A particle in a polyiamond of 45 triangles

·· ·· ▲A ·· ▲B ▼C ·· ▼D ▲E ▼F ▲G ·· ··
▼H ▲I ▼J ▲K ▼L ▲M ▼N ▲O ▼P ▲Q ▼R ▲S ▼T
▲U ▼V ▲W ▼X ▲Y ▼Z ▲a ▼b ▲c ▼d ▲e ·· ··
▼f ·· ·· ▲g ▼h ▲i ▼j ▲k ▼l ▲m ·· ·· ··
·· ·· ·· ·· ▲n ▼o ▲p ▼q ▲r ▼s ·· ·· ··

These equilateral triangles of side 1 are joined along their common edges. Bound the lowest eigenvalue λ₁ of the continuum −∇² with hard walls. Where is the particle?

Bounds are rounded outwards (lower ones down, upper ones up), and the tabulated levels μ are rounded down. Gaps come from the printed bounds.

The area is 45√3/4, so Faber–Krahn gives λ₁ ≥ 0.9324. Along the three lattice directions, chord lengths ℓ are at most (6, 5, 5) in a; (7, 5, 4) in O; (6, 5, 4) in b and c. Each chord costs at least π²/ℓ², |∇ψ|² is 2/3 of the three squared derivatives' sum, and no triangle, listed or not, has a smaller Σ1/ℓ² than the first, so λ₁ ≥ (2π²/3)(1/36 + 1/25 + 1/25) ≥ 0.7091.

Crouzeix–Raviart functions are linear on each triangle and match only at edge midpoints. Their lowest level μ obeys μu = 16u − 4s, where s sums u over the other edges of an edge's two triangles. By Collatz–Wielandt, the largest s/u for any positive u on the 53 inner edges bounds μ from below:

edge | u | s | s/u ≤
AJ | 17 | 24 + 38 = 62 | 3.648
BC | 9 | 31 | 3.445
BL | 31 | 9 + 48 + 56 = 113 | 3.646
DE | 16 | 18 + 39 = 57 | 3.563
EF | 18 | 16 + 39 + 10 = 65 | 3.612
EP | 39 | 16 + 18 + 59 + 50 = 143 | 3.667
FG | 10 | 18 + 17 = 35 | 3.500
GR | 17 | 10 + 36 + 16 = 62 | 3.648
HI | 12 | 24 + 18 = 42 | 3.500
IJ | 24 | 17 + 12 + 18 + 38 = 85 | 3.542
IV | 18 | 12 + 24 + 11 + 18 = 65 | 3.612
JK | 38 | 17 + 24 + 48 + 51 = 140 | 3.685
KL | 48 | 31 + 38 + 51 + 56 = 176 | 3.667
KX | 51 | 38 + 48 + 36 + 64 = 186 | 3.648
LM | 56 | 31 + 48 + 50 + 77 = 206 | 3.679
MN | 50 | 56 + 77 + 51 = 184 | 3.680
MZ | 77 | 56 + 50 + 82 + 95 = 283 | 3.676
NO | 51 | 50 + 59 + 78 = 187 | 3.667
OP | 59 | 39 + 51 + 78 + 50 = 218 | 3.695
Ob | 78 | 51 + 59 + 95 + 83 = 288 | 3.693
PQ | 50 | 39 + 59 + 36 + 49 = 183 | 3.660
QR | 36 | 17 + 50 + 49 + 16 = 132 | 3.667
Qd | 49 | 50 + 36 + 63 + 31 = 180 | 3.674
RS | 16 | 17 + 36 + 5 = 58 | 3.625
ST | 5 | 16 | 3.200
UV | 11 | 18 + 3 + 18 = 39 | 3.546
Uf | 3 | 11 | 3.667
VW | 18 | 18 + 11 + 36 = 65 | 3.612
WX | 36 | 51 + 18 + 64 = 133 | 3.695
XY | 64 | 51 + 36 + 82 + 67 = 236 | 3.688
YZ | 82 | 77 + 64 + 67 + 95 = 303 | 3.696
Yh | 67 | 64 + 82 + 36 + 65 = 247 | 3.687
Za | 95 | 77 + 82 + 95 + 95 = 349 | 3.674
ab | 95 | 78 + 95 + 95 + 83 = 351 | 3.695
aj | 95 | 95 + 95 + 80 + 81 = 351 | 3.695
bc | 83 | 78 + 95 + 63 + 69 = 305 | 3.675
cd | 63 | 49 + 83 + 69 + 31 = 232 | 3.683
cl | 69 | 83 + 63 + 67 + 41 = 254 | 3.682
de | 31 | 49 + 63 = 112 | 3.613
gh | 36 | 67 + 65 = 132 | 3.667
hi | 65 | 67 + 36 + 80 + 54 = 237 | 3.647
ij | 80 | 95 + 65 + 54 + 81 = 295 | 3.688
io | 54 | 65 + 80 + 23 + 30 = 198 | 3.667
jk | 81 | 95 + 80 + 67 + 56 = 298 | 3.680
kl | 67 | 69 + 81 + 56 + 41 = 247 | 3.687
kq | 56 | 81 + 67 + 31 + 27 = 206 | 3.679
lm | 41 | 69 + 67 + 15 = 151 | 3.683
ms | 15 | 41 + 12 = 53 | 3.534
no | 23 | 54 + 30 = 84 | 3.653
op | 30 | 54 + 23 + 31 = 108 | 3.600
pq | 31 | 56 + 30 + 27 = 113 | 3.646
qr | 27 | 56 + 31 + 12 = 99 | 3.667
rs | 12 | 15 + 27 = 42 | 3.500

So μ ≥ 16 − 4×303/82 = 50/41, from YZ. Liu's bound 1/λ₁ ≤ 1/μ + (0.1893h)² allows for what such functions miss on triangles of side h. With h = 1 it gives λ₁ ≥ 1.168. From above, take a continuous piecewise linear ψ with these values on the lattice with h = 1/2, where dots lie on the wall:

             ·       ·   ·   ·   ·   ·   ·   ·
           ·   ·   ·   1   ·   ·   1   2   1   ·
 ·   ·   ·   1   ·   3   ·   ·   ·   4   4   2   ·   ·   ·
   ·   1   2   4   6   8   9   9   9   7   4   1   0   ·
     ·   2   4   7  11  15  16  15  12   7   ·   ·   ·
   ·   1   2   4   9  15  19  20  16   9   3   ·
 ·   0   ·   ·   ·  10  17  20  18  12   ·   ·   ·
   ·   ·       ·   4  10  16  17  14   7   ·
     ·       ·   ·   ·   9  12  12   9   4   ·
                   ·   3   6   7   6   3   ·
                 ·   ·   ·   ·   ·   ·   ·

With Σψ² = 5774 and Σψψ′ = 15485 over neighbouring pairs, λ₁ ≤ 32(17322 − 15485)/(17322 + 15485) ≤ 1.792. On finer meshes, the same two methods give:

h | edges | μ | lower | upper | gap/upper | time
1/2 | 241 | 1.4738 | 1.454 | 1.781 | 18% | 20 ms
1/4 | 1022 | 1.5515 | 1.546 | 1.675 | 7.7% | 30 ms
1/8 | 4204 | 1.58443 | 1.583 | 1.636 | 3.2% | 0.1 s
1/16 | 17048 | 1.5984 | 1.598 | 1.620 | 1.4% | 1.4 s (also bounding λ₂ to λ₅)

Given λ₂ ≥ 3.22 from the last mesh, Lehmann–Goerisch with 4749 quartic functions narrows this to 1.60892 ≤ λ₁ ≤ 1.60904.

From the largest down, the probabilities in the best trial state, and in brackets those of the Crouzeix–Raviart eigenvector at h = 1 (both uncertified), are a 12.3% (10.3%), j 10.2% (8.3%), b 9.7% (8.3%), Z 9.0% (8.1%), k 6.8% (5.3%), c 5.8% (5.8%), i 5.1% (5.0%), Y 5.0% (5.7%), O 4.6% (4.6%), l 4.4% (4.1%), M 4.3% (4.2%), h 2.9% (3.6%) and the other 33 together 19.9% (26.7%).